Certified bond orders and charges of a C₁₂H₁₀ dication with one pentagon and one hexagon in the Hubbard model

The neutral parent is C₁₂H₁₀, with the SMILES C=C1C(=C)c2ccccc2C1=C. Its 12 carbons, numbered in that order, have one π orbital each, and the 13 bonds are 1–2–3–4, 5–6–…–12, 2–11, 3–5 and 5–10. The Hamiltonian is H = −t Σ hᵢⱼ + U Σ nᵢ↑nᵢ↓, where hᵢⱼ = Σσ (c†ᵢσ cⱼσ + h.c.) hops along a bond. Here t = 1 and U = 1.5, so energies are in units of t.

Consider the lowest state of this finite lattice model with 10 π electrons and total spin S = Sᶻ = 0, or the equal mixture if there are several. We bound its expectation values of 12 local operators X, such as h₁₂, n₆, n₄↑n₄↓ and S₆·S₇. A bond's order is ⟨hᵢⱼ⟩/2.

Bounds are rounded outwards (lower ones down, upper ones up, after a tiny safety margin that can shift even round values). Ratios and percentages come from the printed numbers.

The Hückel levels are −2.470, −1.741, −1.414, −1, −0.802, −0.419, 0.529, 0.555, 1, 1.414, 2.101 and 2.247, so 10 free electrons close a shell below a gap of 0.383. Atom by atom, the frontier orbitals are (0, 0, 0.27, 0.33, −0.12, −0.48, −0.27, 0.27, 0.48, 0.12, −0.27, −0.33) at −0.802 and (0.50, 0.21, −0.21, −0.49, 0.20, 0.09, −0.16, −0.16, 0.09, 0.20, −0.21, −0.49) at −0.419. A Lanczos vector of spin 0 over 627,264 determinants shows that the lowest singlet has ⟨H⟩ ≤ −12.0256, against −11.6101 for the best determinant found, a correlation energy of 0.4155. So that singlet's ⟨X⟩ lies between the least and greatest values over all moments that obey its ceiling on ⟨H⟩, make ⟨A†B⟩ a positive semidefinite matrix, and have ⟨A†Z⟩ = 0 for Z = Σnᵢ − 10 and the total Sᶻ and S⁺. They are also invariant under spin rotations and the symmetry (3↔11, 4↔12, 5↔10, 6↔9, 7↔8). A and B run over 1, cᵢσ, nᵢ, nᵢ↑nᵢ↓, cᵢ↑cᵢ↓ and the spins Sᵢ and the families below, together with adjoints, spin-rotated images and i ↔ j.

level | added | moments | ⟨H⟩ ≥ | room under the ceiling | room/correlation energy | seconds for all X
1 | nᵢ↓cᵢ↑ on the 12 atoms | 364 | −12.5510 | 0.5254 | 126% | 4.1
2 | Sᶻᵢcⱼ↑ + S⁻ᵢcⱼ↓ on the 13 bonds | 776 | −12.2344 | 0.2088 | 50% | 22
3 | Sᶻᵢcₖ↑ + S⁻ᵢcₖ↓ on the 19 pairs i, k two bonds apart | 1839 | −12.1792 | 0.1536 | 37% | 160
4 | stationarity conditions, ⟨[H, A†B]⟩ = 0, true of any eigenstate, for A and B of the form cᵢ↑ or nᵢ↓cᵢ↑ | 1933 | −12.1765 | 0.1509 | 36% | 190

Each end of each interval on ⟨X⟩ has its own verified certificate.

X | free electrons | level 1 | level 2 | level 3 | level 4 | symmetry-averaged trial state
h₁₂ | 1.254 | [0.47, 1.94] | [0.80, 1.79] | [0.898, 1.740] | [1.055, 1.626] | 1.369
h₂₃ | 0.933 | [0.21, 1.23] | [0.50, 1.12] | [0.553, 1.081] | [0.692, 0.934] | 0.837
h₃₄ | 1.262 | [0.77, 1.77] | [0.94, 1.59] | [0.997, 1.547] | [1.107, 1.455] | 1.273
h₃₅ | 0.934 | [0.22, 1.41] | [0.54, 1.26] | [0.594, 1.207] | [0.745, 1.041] | 0.922
h₅₆ | 1.173 | [0.40, 1.65] | [0.69, 1.48] | [0.764, 1.436] | [0.899, 1.283] | 1.144
h₁₂ − h₂₃ | 0.321 | [−0.61, 1.63] | [−0.22, 1.24] | [−0.101, 1.144] | [0.177, 0.883] | 0.532
n₄ | 0.499 | [0.28, 1.16] | [0.40, 0.96] | [0.439, 0.915] | [0.536, 0.833] | 0.623
n₆ | 0.981 | [0.44, 1.25] | [0.61, 1.14] | [0.658, 1.110] | [0.727, 0.991] | 0.946
n₄↑n₄↓ | 0.062 | [−0.01, 0.26] | [0.000, 0.143] | [0.002, 0.128] | [0.018, 0.099] | 0.046
n₆↑n₆↓ | 0.241 | [−0.01, 0.36] | [0.02, 0.28] | [0.037, 0.264] | [0.052, 0.222] | 0.174
S₂·S₃ | −0.082 | [−0.60, 0.60] | [−0.25, 0.04] | [−0.183, 0.008] | [−0.170, −0.001] | −0.078
S₆·S₇ | −0.185 | [−0.63, 0.63] | [−0.43, −0.03] | [−0.383, −0.061] | [−0.359, −0.080] | −0.240

Level 2 proves that atom 4 has a positive π charge. Level 4 proves that bond 1–2 has a higher order than 2–3 and that atom 6 has a positive π charge. No level proves that the interaction lowers ⟨n₄↑n₄↓⟩ or that the interaction lowers ⟨S₆·S₇⟩, as in the trial state. Subtracting level 4's intervals of h₁₂ and h₂₃ would give [0.121, 0.934], 1.15 times as wide as bounding the difference itself. Stationarity narrows the intervals by 12% for S₂·S₃ up to 54% for h₂₃.

A worse trial state raises the ceiling. At level 3 the interval for h₂₃ then grows like this:

ceiling raised by | room | interval | width/√room
0 | 0.1536 | [0.553, 1.081] | 1.3
0.2 | 0.3536 | [0.383, 1.185] | 1.3
0.5 | 0.6536 | [0.189, 1.278] | 1.3
2 | 2.1536 | [−0.481, 1.415] | 1.3

From the first row to the third, the width goes as the room to the power 0.50, near the ½ expected if the least energy at fixed ⟨X⟩ is quadratic in ⟨X⟩.